The one-dimensional soft-Coulomb model of H₃

Three electrons on a continuous line repel by w(r) = 1/√(r² + 1), in atomic units. Fixed nuclei of charges 1, 1 and 1 at x = −2, 0 and 2 attract each with v(x) = −1/√((x + 2)² + 1) − 1/√(x² + 1) − 1/√((x − 2)² + 1). E is the lowest doublet, and E′ the lowest quartet. Nuclear repulsion is not included.

Bounds, including those on v and orbital energies, are rounded outwards (lower ones down, upper ones up). Gaps come from the printed numbers.

Cutting the line at ±15 with Neumann conditions can only lower E, and v ≥ −0.202 outside. With one, two or three electrons out there, their repulsion dropped and the rest bounded as below, the energy is at least −2.766 − 0.202 = −2.968, −1.673 − 2 × 0.202 = −2.077 or −3 × 0.202 = −0.606. So a lower bound for |x| < 15 holds on the whole line, up to −2.968.

At the nuclei, v(0) = −1/√5 − 1 − 1/√5 = −1.894 and v(2) = −1/√17 − 1/√5 − 1 = −1.690. Inside the cuts, orbitals 1 to 5 have energies of at least −1.673, −1.331, −0.974, −0.647, −0.472. Dropping w gives E ≥ −2 × 1.673 − 1.331 = −4.677.

A preliminary trial state gives E ≤ −3.25. Bazley's inequality w ≥ P[P(w + c)⁻¹P]⁻¹P − c holds for any projection P and shift c > 0. If P keeps the orbital products with energy under the cutoff −3.25 + 3c, all others stay at or above −3.25, and a finite matrix gives the bound. Projected singly, the pairs in the orbitals (1,1,2), even or odd under exchange, would trade means for harmonic means:
pair | number | ⟨w⟩ | 1/⟨1/(w + 0.02)⟩ − 0.02
(1,1) even | 1 | 0.656 | 0.560
(1,2) odd | 1.5 | 0.527 − 0.135 ≈ 0.392 | 0.345
(1,2) even | 0.5 | 0.527 + 0.135 ≈ 0.662 | 0.568
First order is about −4.677 + 0.656 + 1.5 × 0.392 + 0.5 × 0.662 ≈ −3.102. The cutoff −3.19 keeps 30 doublets and gives −3.269. The best trial state's main configurations in the first eight orbitals have these uncertified weights.
orbitals | energy | in that matrix's lowest state | in the best trial state
(1,1,2) | −2 × 1.673 − 1.331 = −4.677 | 0.8120 | 0.7907
(1,2,3) | −1.673 − 1.331 − 0.974 = −3.978 | 0.1171 | 0.1252
(1,1,4) | −2 × 1.673 − 0.647 = −3.993 | 0.0631 | 0.0703
(1,3,4) | −1.673 − 0.974 − 0.647 = −3.294 | 0.0024 | 0.0037
(2,3,3) | −1.331 − 2 × 0.974 = −3.279 | 0.0022 | 0.0026
(2,2,4) | −2 × 1.331 − 0.647 = −3.309 | 0.0015 | 0.0022
(1,2,5) | −1.673 − 1.331 − 0.472 = −3.476 | 0.0008 | 0.0011
all others | – | 0.0009 | 0.0042

Rayleigh–Ritz with walls at ±15 gives upper bounds, and gaps are relative to w's effect, 1.42.
c | cutoff | Neumann states | lower | upper | gap | time
0.02 | −3.19 | 30 | −3.269 | −3.248 | 1.5% | 50 ms
0.2 | −2.65 | 78 | −3.2603 | −3.2504 | 0.70% | 60 ms
0.5 | −1.75 | 285 | −3.2562 | −3.2536 | 0.18% | 0.13 s
1 | −0.25 | 1228 | −3.25488 | −3.25429 | 0.042% | 1.2 s
So −3.25488 ≤ E ≤ −3.25429. Removing electrons in turn (the least spin is lowest, by Lieb–Mattis) leaves H₃⁺ in [−2.76565, −2.76564], costing 0.48864 to 0.48924, then H₃²⁺ in [−1.67268, −1.67267], costing 1.09296 to 1.09298.

The same method encloses the other state.
state | bound without w (inside the cuts) | main orbitals and weight | lower | upper | minus E
lowest quartet | −3.978 | (1,2,3), 85% | −2.93697 | −2.93677 | [0.31732, 0.31811]

Moving the three nuclei gives:
spacings | nuclear repulsion | that plus E | E′ − E
1, 1 | 2w(1) + w(2) = 1.8614 | [−1.9474, −1.9446] | [0.60649, 0.61028]
1.5, 1.5 | 2w(1.5) + w(3) = 1.4256 | [−2.0911, −2.0890] | [0.45271, 0.45550]
2, 2 | 2w(2) + w(4) = 1.136963 | [−2.11792, −2.11732] | [0.31732, 0.31811]
2.5, 2.5 | 2w(2.5) + w(5) = 0.9389 | [−2.0986, −2.0969] | [0.2041, 0.2069]
3.5, 3.5 | 2w(3.5) + w(7) = 0.6909 | [−2.03923, −2.03872] | [0.06516, 0.06606]
So along this path the total has a local minimum between (1.5, 1.5) and (2.5, 2.5).